Li²⁺ in a spherical cavity: local-energy bounds

In atomic units, H = −½∇² − 3/r acts in the 3D continuum region r < 1.5, with ψ = 0 at r = 1.5. Bound E, the second level with ℓ = 0, from both sides. Levels are counted within that sector.

Bounds, including intermediate ones, are rounded outwards (lower ones down, upper ones up). Gaps and shortfalls come from the printed numbers.

Removing the wall at r = 1.5 lowers every level, to the Coulomb level n = 2, so E ≥ −3²/(2·2²) = −1.125. A share 0.72 of the kinetic energy holds −3/r above its level n = 1, −4.5/0.72. The other 0.28 sees the empty cavity, whose second level exceeds 8.772, so E ≥ 0.28·8.772 − 4.5/0.72 ≥ −3.794. The tangent 3/r ≤ (1/8)/r² + 18 turns the empty cavity's Bessel order 1/2 into 0. That function's second positive zero exceeds 5.52, so E ≥ 5.52²/4.5 − 18 ≥ −11.23.

Put r = 1.5x and write the radial function as f(x). On 0 < x < 1,
  Hf = [−2x f″ − 4f′ − 18f]/(9x).
The boundary condition is f(1) = 0. Any such f with one simple node and a bounded local energy e = Hf/f is the second eigenfunction of H − e, with eigenvalue 0, so E lies between the extremes of e. The node is put at x = 5/14. For e to stay finite, f needs f′(0) = −(9/2)f(0) (the cusp), f″(1) = −2f′(1) and f″(5/14) = −(28/5)f′(5/14).

The simplest choice is f = 83750 − 376875x + 420025x² + 6940x³ − 216552x⁴ + 82712x⁵ = (1 − x)(5 − 14x)(16750 − 11725x − 7450x² + 5908x³). Then e = (116230 − 73460x − 35448x²)/(50250 − 35175x − 22350x² + 17724x³), which is least at x = 1 and greatest near x = 0.47, so 0.70 ≤ E ≤ 2.42.

Degree 6 allows:
  f = (1 − x)(5 − 14x)(3350 − 2345x − 1779x² + 1972x³ − 469x⁴) = 16750 − 75375x + 82560x² + 10831x³ − 64719x⁴ + 36519x⁵ − 6566x⁶,
  f′ = −75375 + 165120x + 32493x² − 258876x³ + 182595x⁴ − 39396x⁵,
  f″ = 165120 + 64986x − 776628x² + 730380x³ − 196980x⁴,
  9x·Hf = 366030x − 1746024x² + 2393802x³ − 1026198x⁴ − 105798x⁵ + 118188x⁶,
  e = (24402 − 23674x + 1300x² + 2814x³)/(10050 − 7035x − 5337x² + 5916x³ − 1407x⁴).
Expand both polynomials in x^j(1 − x)^(4 − j):
j | numerator | denominator | ratio
0 | 24402 | 10050 | 2.428
1 | 73934 | 33165 | 2.229
2 | 76690 | 33858 | 2.265
3 | 32000 | 14337 | 2.232
4 | 4842 | 2187 | 2.214
The denominators are positive, so f has no other zero and e is a weighted mean of the ratios. Rows 4 and 0, rounded outwards, prove 2.213 ≤ E ≤ 2.429.

The next level in the sector is Δ ≈ 10.2 higher. Polynomials that share a numerical solution's node, near x = 0.3584, are fitted to flatten e about its energy. Checked exactly, they give:
degree | lower | upper | gap/Δ | seconds
7 | 2.264 | 2.281 | 0.0017 | 0.01
9 | 2.27257 | 2.27269 | 1.2e-5 | 0.02
11 | 2.27263608 | 2.27263678 | 6.9e-8 | 0.03

At E ≈ 2.2726 the eigenfunction's series begins 1 − 4.5x + 5.05x² + 0.0509x³ − 2.60x⁴ + 0.764x⁵, and f/16750 begins 1 − 4.5x + 4.93x² + 0.647x³ − 3.86x⁴ + 2.18x⁵. The printed f of degree 6 has ⟨r⟩ ≈ 0.8145, against 0.8139 for the eigenfunction (both uncertified). Its bounds are 0.021 Δ apart, while its mean energy is only 5.6e-6 Δ below E (from unrounded values). With the node held at 5/14, the fit of degree 11 gives only 2.23 ≤ E ≤ 2.37, a gap of 0.014 Δ. The comparison bounds fall short of the best upper bound by 0.33 Δ (free atom), 0.59 Δ (shared kinetic energy) and 1.3 Δ (inverse-square tangent).

Local-energy bounds on the lowest level at four values of ℓ:
ℓ | lower | upper
0 | −4.430 | −4.429
1 | 0.556 | 0.557
2 | 4.038 | 4.039
3 | 7.783 | 7.784
So E lies above the lowest levels of ℓ = 0 and 1, and below every level of ℓ = 2 and 3.